A lower bound on the ⁵S° energy of Pd⁴⁰⁺ from three moments of the distance between electrons

In Pd⁴⁰⁺, N = 6 electrons move around a fixed nucleus of charge Z = 46. In atomic units their nonrelativistic Hamiltonian is H = Σ h_i + Σ 1/r_ij, with h = −½∇² − Z/r and the second sum over the 15 pairs. We bound E, the lowest energy with total spin S = 2, orbital angular momentum L = 0 and odd parity, in the continuum and not just in a basis set. H conserves those and the z components of S and L, so we fix them all. States and levels of H always mean those of this sector. Working is shown rounded, but the final bounds have been verified in interval arithmetic from the exact integrals. Bounds on E are rounded outwards, and the windows between them come from the printed numbers. Some other working uses unrounded values, so its last digits may not match, and a number printed as zero may only be small.

Shells and pairs
The levels of h are −Z²/2n², which is −1058 for the K shell (1s) and −264.5 for the L shell (2s and 2p). Call everything orthogonal to them external, or X. There h ≥ −Z²/18 = −117.6. The lowest occupation of the shells is K²L⁴, with a one-electron energy of −(3/2)Z² = −3174. Its only ⁵S° term comes from the configuration 1s² 2s 2p³.

The mean of any function of r₁₂ in a pair state is a combination of the direct and exchange radial integrals F^k and G^k of its k-th Legendre component. For Z = 1 these are:
integral | r₁₂ | 1/r₁₂ | 1/r₁₂²
F⁰(1s,1s) | 35/16 | 5/8 | 2/3
F⁰(1s,2s) | 1007/162 | 17/81 | 0.09007
G⁰(1s,2s) | −896/19683 | 16/729 | 512/10935
F⁰(1s,2p) | 2549/486 | 59/243 | 0.08833
G¹(1s,2p) | −896/2187 | 112/2187 | 256/3645
F⁰(2s,2s) | 2167/256 | 77/512 | 4/105
F⁰(2s,2p) | 2001/256 | 83/512 | 17/420
G¹(2s,2p) | −837/256 | 45/512 | 3/56
F⁰(2p,2p) | 1815/256 | 93/512 | 11/210
F²(2p,2p) | −165/256 | 45/512 | 2/21

They scale as 1/Z, Z and Z². Here are the pair states at Z = 46, with the mean number of pairs that the ⁵S° term has in each.
pair | number | integrals | ⟨r₁₂⟩ | ⟨1/r₁₂⟩ | ⟨1/r₁₂²⟩
1s² ¹S | 1 | F⁰ | 0.04755 | 28.75 | 1411
1s2s ¹S | 1/2 | F⁰ + G⁰ | 0.1341 | 10.66 | 289.7
1s2s ³S | 3/2 | F⁰ − G⁰ | 0.1361 | 8.645 | 91.51
1s2p ¹P° | 3/2 | F⁰ + (1/3)G¹ | 0.1110 | 11.95 | 236.4
1s2p ³P° | 9/2 | F⁰ − (1/3)G¹ | 0.1170 | 10.38 | 137.4
2s² ¹S | 0 | F⁰ | 0.1840 | 6.918 | 80.61
2s2p ¹P° | 0 | F⁰ + (1/3)G¹ | 0.1462 | 8.805 | 123.4
2s2p ³P° | 3 | F⁰ − (1/3)G¹ | 0.1936 | 6.109 | 47.86
2p² ¹S | 0 | F⁰ + (2/5)F² | 0.1485 | 9.973 | 191.4
2p² ³P | 3 | F⁰ − (1/5)F² | 0.1569 | 7.547 | 70.53
2p² ¹D | 0 | F⁰ + (1/25)F² | 0.1536 | 8.517 | 118.9
The pairs 2s² ¹S and 2p² ¹S have the same symmetry. The element between them, −G¹(2s,2p)/√3, is 0.04104 for r₁₂ and −2.334 for 1/r₁₂.

The upper bound
Summed over the pairs, the repulsion is 28.75 + (1/2)·10.66 + (3/2)·8.645 + (3/2)·11.95 + (9/2)·10.38 + 3·6.109 + 3·7.547 = 152.7, so the hydrogenic state has the energy −3021.3. With Z − q in place of Z in its orbitals, it has −(3/2)(Z² − q²) + 3.319(Z − q). That is least at q = 1.11, and gives E ≤ −3023.1. Hydrogenic orbitals with the separate charges 45.6 for 1s, 44.5 for 2s and 43.4 for 2p, made orthogonal in order of n, give E ≤ −3024.4.

A first lower bound
Bazley's inequality says that 1/r₁₂ ≥ Π(Π r₁₂ Π)⁻¹Π for any projector Π on pair states. For each pair we may choose Π according to where the other electrons are, since that commutes with everything that acts on the pair. Take Π to project on the KK, KL or LL pair states, whichever makes the number of K electrons 2. The resulting Hamiltonian conserves the occupation of the shells. With two K electrons, each pair within the K and L shells keeps a repulsion of 1/⟨r₁₂⟩. The exception is 2s² ¹S with 2p² ¹S, whose 2 × 2 matrix has to be inverted. That gives them 5.791 and 7.175, with −1.600 between them. All other pairs keep nothing.

In K²L⁴ the repulsion kept is 21.03 + (1/2)·7.455 + (3/2)·7.346 + (3/2)·9.005 + (9/2)·8.548 + 3·5.165 + 3·6.372 = 122.4, which gives an energy of −3051.6. In K²L³X, the K and L electrons must have spin 3/2. Of such terms, 1s² 2s 2p² ⁴P keeps the least repulsion, 21.03 + (1/2)·7.455 + (3/2)·7.346 + 9.005 + 3·8.548 + 2·5.165 + 6.372 = 87.1. In the same way, each other occupation that occurs in the sector has a floor under its energy.
occupation | one-electron energy ≥ | lowest term | repulsion kept | floor
K²L³X | −3027.1 | 1s² 2s 2p² ⁴P | 87.1 | −2939.9
K²L²X² | −2880.1 | 1s² 2s 2p ³P° | 58.3 | −2821.8
KL⁵ | −2380.5 | – | 0 | −2380.5
KL⁴X | −2233.6 | – | 0 | −2233.6
KL³X² | −2086.6 | – | 0 | −2086.6
L⁵X | −1440.1 | – | 0 | −1440.1
L⁴X² | −1293.1 | – | 0 | −1293.1
Of the remaining occupations that symmetry doesn't rule out, K²LX³ has the lowest floor, −2697.4.
Every floor is higher, so E ≥ −3051.7.

Spending the spare energy
The other occupations have energy to spare, and we can trade it for more repulsion in the lowest one. Write V = 1/r₁₂, W = Π(Π r₁₂ Π)⁻¹Π and Q = 1 − Π. Bazley's inequality loses Δ = ΠVΠ − W. For any operator Y, expanding (1 − r₁₂Y)†V(1 − r₁₂Y) ≥ 0 gives V ≥ Y + Y† − Y†r₁₂Y. With Y = (1 − τ)W + τVΠ, that is V ≥ ΠVΠ − (1 − τ)²Δ + τ(QVΠ + ΠVQ). The last term takes the pair out of Π, and we remove it by completing a square with any κ > 0:
V ≥ ΠVΠ − (1 − τ)²Δ − τ²σ²/κ − κQ, where σ² = ΠV²Π − (ΠVΠ)².
The best τ is Δκ/(Δκ + σ²), which recovers τΔ. In return, a pair that is outside Π now attracts with strength κ. We use this only where the other electrons' shells are those of K²L⁴ less a pair in Π, with its own κ and τ for KK, KL and LL pairs, and keep Bazley's inequality elsewhere.

For example, 1s2p ³P° has Δ = 10.38 − 1/0.1170 = 1.84 and σ² = 137.4 − 10.38² = 29.5. For small κ a class of pairs recovers about κΔ²/σ². Summed over the pairs:
pairs | Δ | σ² | Δ²/σ²
KK | 7.72 | 584 | 0.10
KL | 16.2 | 386 | 0.68
LL | 6.36 | 72.3 | 0.56

Each other occupation pays for every pair whose removal leaves the same shells as removing a pair from K²L⁴. Its spare energy, the height of its floor above −3051.6, has to cover both that payment and the gain in the bound.
occupation | spare energy | payment
K²L³X | 111.7 | 2κ_KL + 3κ_LL
K²L²X² | 229.8 | κ_LL
KL⁵ | 671.1 | 5κ_KK + 10κ_KL
KL⁴X | 818.1 | κ_KK + 4κ_KL
KL³X² | 965.0 | κ_KL
L⁵X | 1612 | 5κ_KK
L⁴X² | 1759 | κ_KK

The occupation with the least to spare for each payment is K²L³X. A unit of its spare energy buys at first 0.68/2 = 0.34 from KL pairs or 0.56/3 = 0.19 from LL pairs. It pays nothing for KK pairs, so only the other occupations limit κ_KK. We optimize the prices in several forms, to two digits, and note which occupation has the least left over.
form | κ_KK | κ_KL | κ_LL | least left over | gain
all equal | 19 | 19 | 19 | K²L³X | 12.7
only KK pairs | 130 | 0 | 0 | KL⁵ | 4.9
only KK and KL pairs | 43 | 44 | 0 | KL⁵ | 13.3
only KK and LL pairs | 130 | 0 | 34 | K²L³X | 9.6
all free | 73 | 29 | 12 | KL⁵ | 16.0

The proof
KK pairs: σ²/κ is 584/73 = 8.00, so take τ = 0.49 ≈ 7.72/(7.72 + 8.00). The loss is 0.51²·7.72 + 0.49²·8.00 = 3.93.
KL pairs: σ²/κ is 386/29 = 13.3, so take τ = 0.55 ≈ 16.2/(16.2 + 13.3). The loss is 0.45²·16.2 + 0.55²·13.3 = 7.32.
LL pairs: σ²/κ is 72.3/12 = 6.03, so take τ = 0.51 ≈ 6.36/(6.36 + 6.03). The loss is 0.49²·6.36 + 0.51²·6.03 = 3.09.
So K²L⁴ keeps a repulsion of 152.7 − 14.4 = 138.3, for an energy of −3035.7. After paying, the lowest other floors are −2380.5 − 5·73 − 10·29 = −3035.5 for KL⁵, −2939.9 − 2·29 − 3·12 = −3033.9 for K²L³X and −2821.8 − 12 = −2833.8 for K²L²X².

Result
−3035.7 ≤ E ≤ −3024.4. The window of 11.3 is 7.4% of the hydrogenic state's repulsion, where Bazley's inequality alone left 27.3.